Effective mass along ∇x from the ground state's density, in a hexagonal lattice with space group P3c1

In the infinite continuum, H = −∇² + (∇²√ρ)/√ρ has ground state √ρ, where

ρ = 1 − 0.3 C₁ + 0.1 C₂
C₁ = [sin(2x − y) − sin(x − 2y) − sin(x + y)] sin z
C₂ = sin(x + 2z) − sin(y − 2z) − sin(x − y − 2z)

The coordinates are the phases of the reciprocal basis vectors, in which ∇² = ∂x² + ∂x∂y + ∂y² + 1.5∂z². For small k along ∇x the lowest band is φ|k|². Bound φ = m/m*, which is also a mean-field condensate's superfluid fraction at this density.

Bounds and percentage ranges are rounded outwards (lower limits down, upper ones up). Percentages come from the printed numbers.

For periodic u, the state √ρ exp(iκ(x + u)) has energy κ²J, where J = ⟨ρ|∇(x + u)|²⟩ is a mean over the cell. The best u is exact to order κ², so φ = min J. Subdividing the cell proves 0.21 ≤ ρ ≤ 1.79, so φ ≥ 0.21. By Cauchy–Schwarz, any conserved current also gives a lower bound. A uniform one gives φ ≥ 1/⟨1/ρ⟩ ≥ 0.89. At fixed x, ρ averages to 1, so no u(x) improves on φ ≤ 1.

Any u has a residual r = ∇·ρ∇(x + u), and correcting it would lower J by exactly ⟨r (−∇·ρ∇)⁻¹ r⟩. Replacing ρ there by its extremes puts the minimum between J − R/0.21 and J − R/1.79, where R = ⟨r (−∇²)⁻¹ r⟩. These 32 waves are needed, with −∇²f = tf:

wave | t | mean square
f₁ = sin(2x − y + z) − sin(x + y + z) | 4.5 | 1
f₂ = sin(2x − y − z) − sin(x + y − z) | 4.5 | 1
f₃ = cos(x + 2z) | 7 | 1/2
f₄ = cos(y − 2z) + cos(x − y − 2z) | 7 | 1
f₅ = cos(y − z) − cos(x − y − z) | 2.5 | 1
f₆ = sin(2x − y) + sin(x + y) | 3 | 1
f₇ = cos(2y + z) − cos(2x − 2y + z) | 5.5 | 1
f₈ = sin 2z | 6 | 1/2
f₉ = cos(3x − y + z) − cos(2x + y + z) | 8.5 | 1
f₁₀ = cos(3x − 2y − z) − cos(x + 2y − z) | 8.5 | 1
f₁₁ = cos(2x − 3y − z) − cos(x − 3y + z) | 8.5 | 1
f₁₂ = sin 3x | 9 | 1/2
f₁₃ = sin 3y + sin(3x − 3y) | 9 | 1
f₁₄ = sin(2x − y + 2z) + sin(x + y + 2z) | 9 | 1
f₁₅ = sin(2x − y − 2z) + sin(x + y − 2z) | 9 | 1
f₁₆ = cos(x − 2y) sin 2z | 9 | 1/4
f₁₇ = sin(4x − 2y) + sin(2x + 2y) | 12 | 1
f₁₈ = cos(y − 3z) − cos(x − y − 3z) | 14.5 | 1
f₁₉ = sin(3x + 2z) | 15 | 1/2
f₂₀ = sin(3x − 2z) | 15 | 1/2
f₂₁ = sin(3y + 2z) + sin(3x − 3y + 2z) | 15 | 1
f₂₂ = sin(3y − 2z) + sin(3x − 3y − 2z) | 15 | 1
f₂₃ = cos(2y + 3z) − cos(2x − 2y + 3z) | 17.5 | 1
f₂₄ = sin(4x − 2y + 2z) + sin(2x + 2y + 2z) | 18 | 1
f₂₅ = sin(4x − 2y − 2z) + sin(2x + 2y − 2z) | 18 | 1
f₂₆ = cos(3x − y + 3z) − cos(2x + y + 3z) | 20.5 | 1
f₂₇ = cos(3x − 2y − 3z) − cos(x + 2y − 3z) | 20.5 | 1
f₂₈ = cos(2x − 3y − 3z) − cos(x − 3y + 3z) | 20.5 | 1
f₂₉ = sin(x − 4z) | 25 | 1/2
f₃₀ = sin(y + 4z) + sin(x − y + 4z) | 25 | 1
f₃₁ = sin(2x + 4z) | 28 | 1/2
f₃₂ = sin(2y − 4z) + sin(2x − 2y − 4z) | 28 | 1

∇x·∇C₁ = 0.75 f₁ − 0.75 f₂ and ∇x·∇C₂ = f₃ − 0.5 f₄. So u = 0 has r = −0.225 f₁ + 0.225 f₂ + 0.1 f₃ − 0.05 f₄ and R = 0.225²×1/4.5 + 0.225²×1/4.5 + 0.1²×(1/2)/7 + 0.05²×1/7 ≈ 0.02357, giving 0.887 ≤ φ ≤ 0.987, which gains nothing from below. Next vary u in f₁, f₂, f₃ and f₄.

−∇·(C₁∇f₁) = (3/8) f₆ + (3/2) f₈ − (9/4) f₁₂ − (9/8) f₁₃ − (9/8) f₁₄ − (9/4) f₁₆ + (3/2) f₁₇ + (15/4) f₁₉ + (15/8) f₂₁ − (9/4) f₂₄
−∇·(C₂∇f₁) = (3/2) f₁₀ + (15/4) f₂₃ − (9/2) f₂₆
−∇·(C₁∇f₂) = −(3/8) f₆ + (3/2) f₈ + (9/4) f₁₂ + (9/8) f₁₃ + (9/8) f₁₅ − (9/4) f₁₆ − (3/2) f₁₇ − (15/4) f₂₀ − (15/8) f₂₂ + (9/4) f₂₅
−∇·(C₂∇f₂) = (3/4) f₇ − (3/2) f₉ − 3 f₁₈ + (9/2) f₂₇
−∇·(C₁∇f₃) = (5/8) f₅ + f₇ + (11/8) f₉ − (17/8) f₁₈ − (5/2) f₂₃ − (23/8) f₂₆
−∇·(C₂∇f₃) = −(3/4) f₆ + (25/4) f₃₀ + 7 f₃₁
−∇·(C₁∇f₄) = −(5/8) f₅ − f₇ − (11/8) f₁₀ + (11/8) f₁₁ + (17/8) f₁₈ + (5/2) f₂₃ + (23/8) f₂₇ − (23/8) f₂₈
−∇·(C₂∇f₄) = (3/4) f₆ − (25/2) f₂₉ + (25/4) f₃₀ − 7 f₃₂

With coefficients c₁, c₂, c₃ and c₄, J = 1 + 0.45 c₁ − 0.45 c₂ − 0.1 c₃ + 0.1 c₄ + 4.5 c₁² + 4.5 c₂² + 3.5 c₃² + 7 c₄². Near its minimum, u = −0.05 f₁ + 0.05 f₂ + 0.014 f₃ − 0.007 f₄ has J ≈ 0.97643 and
r = 0.002 f₃ − 0.001 f₄ + 0.0039375 f₅ − 0.009675 f₆ + 0.00255 f₇ + 0.013275 f₉ + 0.0103875 f₁₀ − 0.0028875 f₁₁ + 0.0675 f₁₂ + 0.03375 f₁₃ + 0.016875 f₁₄ + 0.016875 f₁₅ − 0.045 f₁₇ + 0.0016125 f₁₈ − 0.05625 f₁₉ − 0.05625 f₂₀ − 0.028125 f₂₁ − 0.028125 f₂₂ + 0.003 f₂₃ + 0.03375 f₂₄ + 0.03375 f₂₅ − 0.034575 f₂₆ − 0.0285375 f₂₇ + 0.0060375 f₂₈ − 0.00875 f₂₉ − 0.004375 f₃₀ − 0.0098 f₃₁ − 0.0049 f₃₂.
Then R ≈ 0.00123 (its largest parts being 21% from f₁₂, 14% from f₁₇ and 10% from f₁₃), so 0.9705 ≤ φ ≤ 0.9758. The best u has the symmetry of ∇x·∇ρ, and all such waves up to a cutoff give:

symmetrized waves in u | J ≤ | φ ≥ | φ ≤ | width/(1 − φ) | time
41 with t ≤ 7 | 0.9764 | 0.9706 | 0.9758 | 21% | 1 ms
96 with t ≤ 13 | 0.9758 | 0.9727 | 0.9754 | 11% | 7 ms
222 with t ≤ 22.5 | 0.97501 | 0.97473 | 0.97498 | 1.0% | 9 ms

So 1.02566 ≤ m*/m ≤ 1.02593. The table's percentages take 1 − φ as 0.02502. Second order in ρ − 1 gives 1 − 0.02357, which is provably too high, by 5.7% to 6.8% of 1 − φ. Along ∇z, φ lies in [0.9627, 0.9628], so that direction is heavier.

Changing the modulation gives:

ρ | second order | certified φ
1 − 0.15 C₁ + 0.05 C₂ | 0.9941 | [0.9940, 0.9941]
1 + 0.1 C₂ | 0.9989 | [0.9989, 0.9990]
1 − 0.3 C₁ | 0.9775 | [0.9760, 0.9762]